A strict-correlation bound on the ground state of four electrons hopping on 10 sites of a simple cubic lattice

A finite lattice model has four spin-polarized electrons, at most one per site. The sites are A (0,2,0), B (1,2,0), C (0,0,1), D (1,0,1), E (0,1,1), F (1,1,1), G (0,2,1), H (1,2,1), J (0,1,2), K (1,1,2). The Coulomb pair energy 60/r is rounded to w = 60, 42, 35, 30, 27, 24 at squared distances r² = 1, 2, 3, 4, 5, 6. An attraction −w to each of D, E and J (−90 on the site itself) gives the rounded site energies v = A −93, B −86, C −162, D −167, E −192, F −162, G −129, H −107, J −185, K −144. With n_i counting the particles on site i, the Hamiltonian is Ĥ = T + Σ v_i n_i + W, where W is the total repulsion and T hops with amplitude −t = −10 along the bonds AB, AG, BH, CD, CE, DF, EF, EG, EJ, FH, FK, GH, JK. E₀ is its lowest eigenvalue.

Bounds are rounded outwards (lower ones down, upper ones up). Gaps come from the printed numbers.

The pair energies are
   B  C  D  E  F  G  H  J  K
A 60 27 24 42 35 60 42 27 24
B    24 27 35 42 42 60 24 27
C       60 60 42 30 27 42 35
D          42 60 27 30 35 42
E             60 60 42 60 42
F                42 60 42 60
G                   60 42 35
H                      35 42
J                         60

Upper bounds. Without hopping, a best configuration (list of occupied sites) is ADEJ, with repulsion 24 + 42 + 27 + 42 + 35 + 60 = 230 and site energy −637, so E₀ ≤ −407. A trial vector from diagonalizing 210 states gives E₀ ≤ −444.97, with ⟨n⟩ = A 0.15, B 0.15, C 0.40, D 0.85, E 0.68, F 0.19, G 0.32, H 0.24, J 0.90, K 0.11 (rounding makes them total 3.99). Gaps are relative to the 37.97 that hopping gains.

Lower bounds. For any potential u, Ĥ = (T + Σ (v_i + u_i) n_i) + (W − Σ u_i n_i). The first part describes free fermions, and is at least the sum of its lowest filled levels, which are rounded down here. The second is classical, and is at least its minimum over the 210 configurations.
1. Take u = 0. The filled levels sum to −204.96 − 183.34 − 175.26 − 164.94 = −728.50. The classical minimum is 193, at ADHJ (tied with BCGK). So E₀ ≥ −535.50 (gap 238%).
2. Take u = −v, which leaves bare hopping. The filled levels sum to −28.48 − 17.66 − 10.00 − 8.48 = −64.62. The classical minimum is 230 − 637 = −407, at ADEJ (tied with BDEJ, CDEJ, CDGJ, DEFJ, DEGJ, DEHJ and DEJK). So E₀ ≥ −471.62 (gap 70%).
3. Take the mean field of the trial occupations, Σ_{j≠i} w_ij ⟨n_j⟩, rounded and shifted: u = (8, 2, 41, 0, 47, 68, 31, 23, 7, 49). The filled levels sum to −182.33 − 170.67 − 148.24 − 117.53 = −618.77. The classical minimum is 244 − 189 = 55, at CFGK. So E₀ ≥ −563.77 (gap 313%).
4. Maximize over u, which is Kohn–Sham theory with the strictly correlated functional, and round: u = (5, 0, 66, 63, 88, 67, 35, 21, 70, 58). The filled levels sum to −128.64 − 115.81 − 109.99 − 103.24 = −457.68. The classical minimum is 216 − 214 = 2, at ADEK (tied with BDEJ, CDGJ, CFGJ, DEHJ and DEJK). So E₀ ≥ −455.68 (gap 28%).

Before u is rounded, mixtures of the free ground states and of the classical minima share one density, A 0.17, B 0.16, C 0.39, D 0.61, E 0.61, F 0.39, G 0.39, H 0.27, J 0.83, K 0.18 (uncertified). The determinant of the filled levels is itself a trial state, with energy at most −436.0. The gap of 10.71 has two sources: the trial vector lies 3.84 above step 4's sum of levels and 6.87 above its classical minimum. Eight of the vector's likeliest configurations are
configuration | repulsion W | Σu | W − Σu above its minimum | probability
DEHJ | 42 + 30 + 35 + 42 + 60 + 35 = 244 | 242 | 0 | 0.148
CDGJ | 60 + 30 + 42 + 27 + 35 + 42 = 236 | 234 | 0 | 0.105
DEGJ | 42 + 27 + 35 + 60 + 60 + 42 = 266 | 256 | 8 | 0.104
BDEJ | 27 + 35 + 24 + 42 + 35 + 60 = 223 | 221 | 0 | 0.093
ADEJ | 24 + 42 + 27 + 42 + 35 + 60 = 230 | 226 | 2 | 0.085
DEFJ | 42 + 60 + 35 + 60 + 60 + 42 = 299 | 288 | 9 | 0.055
CDHJ | 60 + 27 + 42 + 30 + 35 + 35 = 229 | 220 | 7 | 0.046
CFGJ | 42 + 30 + 42 + 42 + 42 + 42 = 240 | 238 | 0 | 0.036

Changing the hopping, with u optimized anew and each gap relative to that hopping's gain:
t | E₀ ≥, with u = 0 | E₀ ≥, best u | E₀ ≤ | gap
1 | −513.6 | −410.67 | −409.52 | 46%
3 | −516.7 | −419.16 | −415.73 | 39%
10 | −535.5 | −455.68 | −444.97 | 28%
30 | −622.4 | −575.42 | −556.85 | 12%
100 | −1054.8 | −1017.91 | −998.84 | 3.2%